Bounds on the spread of a 2πu hole in OAl₂

OAl₂ is linear, in the order Al–O–Al along z. It has Al–O = 1.73 Å. Ĥ is the Coulomb Hamiltonian of 8 electrons (26 more are frozen) in 10 orbitals: 2πu⁴ 6σg² 5σu² of Hartree–Fock (RHF) in cc-pVDZ, and the 6 virtual combinations closest to the STO-3G space. Its rounded integrals define a finite-basis problem, not the continuum one. Energies are in eV, with totals counted from E(RHF) = −558.799 Eh. The Fock levels are 2πu −13.15 (90% on O), 6σg −9.03 (98% on Al), 5σu −8.05 (91% on Al), 2πg 5.36 (100% on Al), 3πu 6.79 (90% on Al), 7σg 10.97 (86% on Al) and 6σu 15.46 (76% on Al). Percentages are uncertified weights of orbitals on sets of like atoms and, below, of vectors in excitations i → a of the RHF determinant (only the largest are listed).

ψ is the lowest of 1844 ¹Ag states (in D₂h). An electron is suddenly removed from 2πu. Bound the probability F(t) that the ion is left less than t above ψ, from k Lanczos steps on the normalized hole state. Their diagonal and off-diagonal elements a_k and b_k are fixed by its first 2k energy moments (ψ comes from an untimed, verified diagonalization). Bounds are rounded outwards. Widths are taken from the printed bounds; other table entries, intermediate steps and diagnostics use unrounded values.

The 2πu spin orbital has occupation 0.9940, and its hole spreads over 1740 ²B₃u states with mean a₁ = 13.403, against Koopmans' 13.15. The variance, b₁² = 6.297², is 62% 2πu² → 3πu, 21% 2πu 5σu → 6σu and 10% 2πu 6σg → 7σg. By Cantelli, F(5) ≤ 6.297²/(6.297² + 8.403²) ≈ 0.360 and F(29) ≥ 15.597²/(6.297² + 15.597²) ≈ 0.859.

With a₂ = 32.580 and b₂ = 10.194, the orthonormal polynomials at t = 17 are p₁ = 3.597/6.297 = 0.5712 and p₂ = (−15.580×0.5712 − 6.297)/10.194 = −1.4907. So a line at 17 can hold at most 1/(1 + 0.5712² + 1.4907²) ≈ 0.282. It does so when the Lanczos matrix is extended to 3×3 with the diagonal element 17 − 10.194×0.5712/(−1.4907) ≈ 20.9, which gives the rounded weights 0.6756 at 10.3, 0.2818 at 17 and 0.0426 at 39.6. By the Chebyshev–Markov–Stieltjes inequalities, its weight below t, without and with that line, encloses the true one: F(17) is in [0.675, 0.958]. No gap is needed.

The chain goes on with (a, b) = (50.7, 15.7), (62.6, 22.6), …, and 32 steps take 120 ms. The table bounds F(t), and its last row the most that any cell of a fine partition of the energy axis can hold:
t | k = 1 | k = 2 | k = 4 | k = 8 | k = 16 | k = 32
5 | [0, 0.360] | [0, 0.086] | [0, 0.003] | [0, 0.001] | [0, 0.001] | [0, 0.001]
9 | [0, 0.672] | [0, 0.403] | [0, 0.037] | [0, 0.002] | [0, 0.001] | [0, 0.001]
11 | [0, 0.873] | [0, 0.847] | [0, 0.718] | [0, 0.205] | [0, 0.003] | [0, 0.001]
13 | [0, 0.996] | [0.145, 0.947] | [0.773, 0.894] | [0.872, 0.884] | [0.879, 0.880] | [0.879, 0.880]
15 | [0.060, 1] | [0.493, 0.953] | [0.851, 0.896] | [0.878, 0.885] | [0.879, 0.882] | [0.879, 0.881]
17 | [0.245, 1] | [0.675, 0.958] | [0.868, 0.899] | [0.879, 0.888] | [0.881, 0.886] | [0.883, 0.885]
21 | [0.592, 1] | [0.811, 0.968] | [0.878, 0.910] | [0.880, 0.900] | [0.884, 0.890] | [0.884, 0.886]
29 | [0.859, 1] | [0.886, 0.994] | [0.888, 0.992] | [0.896, 0.987] | [0.908, 0.966] | [0.914, 0.948]
any one line | ≤ 1 | ≤ 0.94 | ≤ 0.89 | ≤ 0.89 | ≤ 0.88 | ≤ 0.88

Diagonalization (uncertified) finds the main lines 0.88 at 11.22 (83% 2πu hole), 0.011 at 24.13 (50% 2πu 6σg → 7σg), 0.025 at 29.64 (36% 2πu² → 3πu) and 0.026 at 30.91 (51% 2πu² → 3πu). The widest interval left, at t = 29, is 0.64 eV from the line at 29.64. By k = 32, at least 12% of the 2πu hole is provably outside its strongest line.

For each hole, the same bounds on F at a window's two ends bound the weight in it:
hole | occupation | a₁ | b₁ | k | heaviest Ritz line | window | weight in it
2πu | 0.994 | 13.40 | 6.30 | 32 | 0.879 at 11.22 | 9 to 13 | [0.879, 0.880]
6σg | 0.975 | 9.50 | 1.99 | 32 | 0.963 at 9.13 | 7 to 11 | [0.962, 0.964]
5σu | 0.976 | 8.51 | 2.16 | 32 | 0.972 at 8.16 | 6 to 10 | [0.971, 0.973]